Orientation of trichlorofluoromethane in 80 kV/cm and 200 GW/cm²

Treat trichlorofluoromethane (SMILES FC(Cl)(Cl)Cl) as a rigid symmetric top with B = 2.418 GHz. A static field of 80 kV/cm acts on its dipole of 0.36 D, and a nonresonant laser of 200 GW/cm², polarized along that field, acts on its polarizability anisotropy of −2.2 Å³ (B3LYP/def2-SVPD). The coupling is 0.5034 GHz per D·kV/cm and 0.3163 GHz per Å³·GW/cm². In units of B, rounded, with constants dropped and nuclear spin ignored,

H = J² − 6 cos θ + 57.6 cos²θ,

where θ is the angle between axis and field. The angular momentum J has projection M = 1 on the field and K = 2 on the axis. Bound the lowest energy E in this sector, and its ⟨cos θ⟩. All claims are about this model, not about experiment.

Bounds, including derived ones and the tabulated min U and max U, are rounded outwards (lower ones down, upper ones up). Slacks come from the printed numbers.

Put c = cos θ and write the state's θ dependence as (1 − c)^(1/2)(1 + c)^(3/2)f(c). Then H takes f to −(1 − c²)f″ + (−2 + 6c)f′ + (6 − 6c + 57.6c²)f. Dropping the derivatives gives E ≥ 5.84, from c = 0.0521. The field-free state f = 1 has ⟨c⟩ = 1/3 and ⟨c²⟩ = 5/21, so E ≤ 17.715.

For f = exp(∫W dc) the local energy is

U = 6 − 6c + 57.6c² + (−2 + 6c)W − (1 − c²)(W′ + W²),

and Barta's inequalities put E between its least and greatest values on [−1, 1]. The least is concave in W, so finding a good polynomial W is a convex problem.

W = −0.7 gives U = 6.91 − 10.2c + 58.09c², with minimum 6.46 at c = 0.09.

W = −0.27 − 5.08c gives U = 11.5471 − 0.2032c − 3.6935c² + 2.7432c³ + 25.8064c⁴, with minima 11.411 at c = −0.3 and 11.409 at c = 0.25.

W = −0.311 − 5.05c − 0.7c² gives U ≈ 11.5753 + 0.4929c − 2.1912c² − 9.5289c³ + 25.4479c⁴ + 7.07c⁵ + 0.49c⁶, with minima 11.495 at c = −0.17 and 11.487 at c = 0.33.

In the table, Ritz's upper bound uses a polynomial f of one degree more than W. Degree 25 gives E ≤ 11.70652243, which is 6.01 below the field-free state's energy. Slack is the distance from min U up to that bound, relative to 6.01. The moments are those of the dual optimum, an uncertified distribution on the lowest points of U.

degree of W | min U | slack | max U | Ritz | ⟨c⟩ | ⟨c²⟩ | time
0 | 6.4 | 88% | 76 | 13.8 | 0.089 | 0.008 | 30 ms
1 | 11.40 | 5.1% | 37 | 12.37 | 0.095 | 0.069 | 50 ms
2 | 11.48 | 3.8% | 38 | 11.87 | 0.093 | 0.069 | 60 ms
3 | 11.669 | 0.62% | 28 | 11.743 | 0.093 | 0.071 | 80 ms
5 | 11.6999 | 0.11% | 23 | 11.70739 | 0.092 | 0.071 | 100 ms
7 | 11.7050 | 0.025% | 18.7 | 11.7065322 | 0.092 | 0.071 | 200 ms
10 | 11.70630 | 0.0037% | 15.6 | 11.70652244 | 0.092 | 0.071 | 400 ms

The state of degree 25 has ⟨c⟩ = 0.092 and ⟨c²⟩ = 0.071. Altogether 11.70630 ≤ E ≤ 11.70652243, or about 28.31 GHz for trichlorofluoromethane. Barta's lower bound is closer than Ritz's upper one at degree 1. The constant W = 6/6 would make U flat, and the bound exact, if the cos²θ coupling were W² ≈ 1.00 in place of −57.6.

E is concave in the coupling x = 6 of cos θ, with slope −⟨cos θ⟩. Lower bounds on either side (each from its own W), with the Ritz bound at x (rounded up), therefore enclose the slope. W of degree 0 gives E ≥ 5 at x = −24 and E ≥ 0 at 36, so (5 − 12)/30 ≤ ⟨cos θ⟩ ≤ (12)/30, or −0.24 ≤ ⟨cos θ⟩ ≤ 0.40. W of degree 1 gives E ≥ 11.9 at x = −4 and E ≥ 10 at 16, so (11.9 − 11.8)/10 ≤ ⟨cos θ⟩ ≤ (11.8 − 10)/10, or 0.01 ≤ ⟨cos θ⟩ ≤ 0.18. W of degree 10 gives E ≥ 11.7335 at x = 5.7 and E ≥ 11.6783 at 6.3, so (11.7335 − 11.7066)/0.3 ≤ ⟨cos θ⟩ ≤ (11.7066 − 11.6783)/0.3, or 0.0896 ≤ ⟨cos θ⟩ ≤ 0.0944. The mean dipole of trichlorofluoromethane along the field is between 0.0322 and 0.0340 D.

Gaps and ratios use the printed bounds unless stated. Intermediate decimals and uncertified values are each rounded from full precision. The final lower bound is the table's at degree 10.